Do 4dσ and 4fσ cross in SiH¹⁴⁺?

An electron in ℝ³ has H = −½Δ − 14/r_A − 1/r_B in atomic units, with A and B fixed R apart. In ξ = (r_A+r_B)/R and η = (r_B−r_A)/R, the level 4dσ has axial angular momentum m = 0, one node in ξ and 2 nodes in η, and 4fσ has m = 0, no node in ξ and 3 nodes in η (the names are those of the united atom). Are their energies E(R) ever equal?

Bounds are rounded outwards (lower ones down, upper ones up). The column "apart by at least" and the percentage come from the printed bounds.

4dσ starts from charge 15's 4d as −225/32 − (15/16)R². 2sσ, 3pσ and 4dσ never cross, so at large R they end at −49/2 (n = 2 on A), −98/9 (n = 3 on A) and −49/8 (n = 4 on A), 4dσ with parabolic numbers n₁ = 1, n₂ = 2. There it is about −49/8 − 1/R − 3/(7R²).
4fσ starts from charge 15's 4f as −225/32 − (5/16)R². 1sσ, 2pσ, 3dσ and 4fσ never cross, so at large R they end at −98 (n = 1 on A), −49/2 (n = 2 on A), −98/9 (n = 3 on A) and −49/8 (n = 4 on A), 4fσ with parabolic numbers n₁ = 0, n₂ = 3. There it is about −49/8 − 1/R − 9/(7R²).
These series put 4dσ lower at small R and 4fσ lower at large R.

With E = −2p²/R², 2r_Ar_B(H−E) is the sum of X = −∂(ξ²−1)∂ + p²(ξ²−1) − 15Rξ on ξ > 1 and Y = −∂(1−η²)∂ + p²(1−η²) − 13Rη on |η| < 1. 4dσ pairs X's second eigenvalue α with Y's third β, and 4fσ the lowest with the fourth. As α + β grows with p and vanishes at the level, a level is above a trial energy exactly when its α + β > 0 there. On Laguerre and Legendre series, X and Y are diagonal plus a sum of squares. Dropping the squares beyond a cut gives exact floors under α and β, and zeroing the coefficients beyond it gives ceilings.
At R = 0.6 and p = 1.14, 4dσ has α ≤ −8.13 and β ≤ 8.05, so α + β ≤ −0.08; 4fσ has α ≥ −13.24 and β ≥ 13.31, so α + β ≥ 0.07. So 4dσ < −2(1.14/0.6)² < 4fσ.
At R = 1 and p = 1.9, 4dσ has α ≥ −10.31 and β ≥ 10.54, so α + β ≥ 0.23; 4fσ has α ≤ −16.0 and β ≤ 15.7, so α + β ≤ −0.3. So 4fσ < −2(1.9/1)² < 4dσ.
Hence they cross between 0.6 and 1. At 1, cuts at N Laguerre and L Legendre terms give:
N | L | 4fσ | 4dσ | apart by at least | time
3 | 5 | [−8.55, −6.95] | [−7.81, −6.86] | overlap | 10 ms
3 | 7 | [−7.60, −7.49] | [−7.16, −7.05] | 0.33 | 10 ms
4 | 9 | [−7.507, −7.505] | [−7.096, −7.095] | 0.409 | 10 ms

Bisecting [0.6, 1], with cuts that enclose each level to 1/30 of their difference before rounding:
R | 4dσ | 4fσ | lower | N, L (each the larger of the two levels')
0.8 | [−7.227, −7.226] | [−7.318, −7.316] | 4fσ | 4, 8
0.7 | [−7.277, −7.276] | [−7.237, −7.235] | 4dσ | 4, 8
0.75 | [−7.255, −7.254] | [−7.275, −7.274] | 4fσ | 4, 8
0.72 | [−7.269, −7.268] | [−7.252, −7.250] | 4dσ | 4, 8
0.74 | [−7.2594, −7.2592] | [−7.2662, −7.2661] | 4fσ | 4, 9
0.73 | [−7.2641, −7.2639] | [−7.2584, −7.2582] | 4dσ | 4, 9
0.735 | [−7.26166, −7.26164] | [−7.26222, −7.26220] | 4fσ | 5, 9
0.732 | [−7.2632, −7.2630] | [−7.2599, −7.2598] | 4dσ | 4, 9
0.734 | [−7.26214, −7.26211] | [−7.26144, −7.26141] | 4dσ | 4, 9
A crossing lies in [0.734, 0.735], a range of 0.14%. The product RE falls as R grows, by the virial theorem, so the energy there is between 0.735×(−7.2617)/0.734 ≥ −7.272 and 0.734×(−7.2621)/0.735 ≤ −7.252, using long cuts for 4dσ's floor at 0.735 and its ceiling at 0.734.

There, uncertified, 4dσ has kinetic energy 6.91, ⟨ξ⟩ = 2.04 and ⟨η⟩ = −0.26 in its eigenfunctions of X and Y, and 4fσ has 7.84, 2.38 and −0.24, so the slopes differ by 0.93/0.734 ≈ 1.3. Both have m = 0, yet the non-crossing rule fails, because α is a further conserved quantity: about −8.88 for 4dσ and −14.0 for 4fσ.

Since RE falls, on a stretch [x, y] the difference 4dσ − 4fσ is at least (y × 4dσ's floor at y − x × 4fσ's ceiling at x)/y:
on [1.81, 2], (1.81×7.5 − 2×6.67)/2 ≥ 0.117;
on [1.63, 1.81], (1.63×7.63 − 1.81×6.72)/1.81 ≥ 0.151;
on [1.47, 1.63], (1.47×7.7 − 1.63×6.78)/1.63 ≥ 0.164;
on [1.34, 1.47], (1.34×7.7 − 1.47×6.84)/1.47 ≥ 0.179;
on [1.23, 1.34], (1.23×7.67 − 1.34×6.9)/1.34 ≥ 0.140;
on [1.144, 1.23], (1.144×7.62 − 1.23×6.96)/1.23 ≥ 0.127;
on [1.077, 1.144], (1.077×7.57 − 1.144×7.01)/1.144 ≥ 0.116;
on [1, 1.024], (1×7.5 − 1.024×7.08)/1.024 ≥ 0.244.
With one more such stretch, not shown, that excludes a crossing from 1 to 2.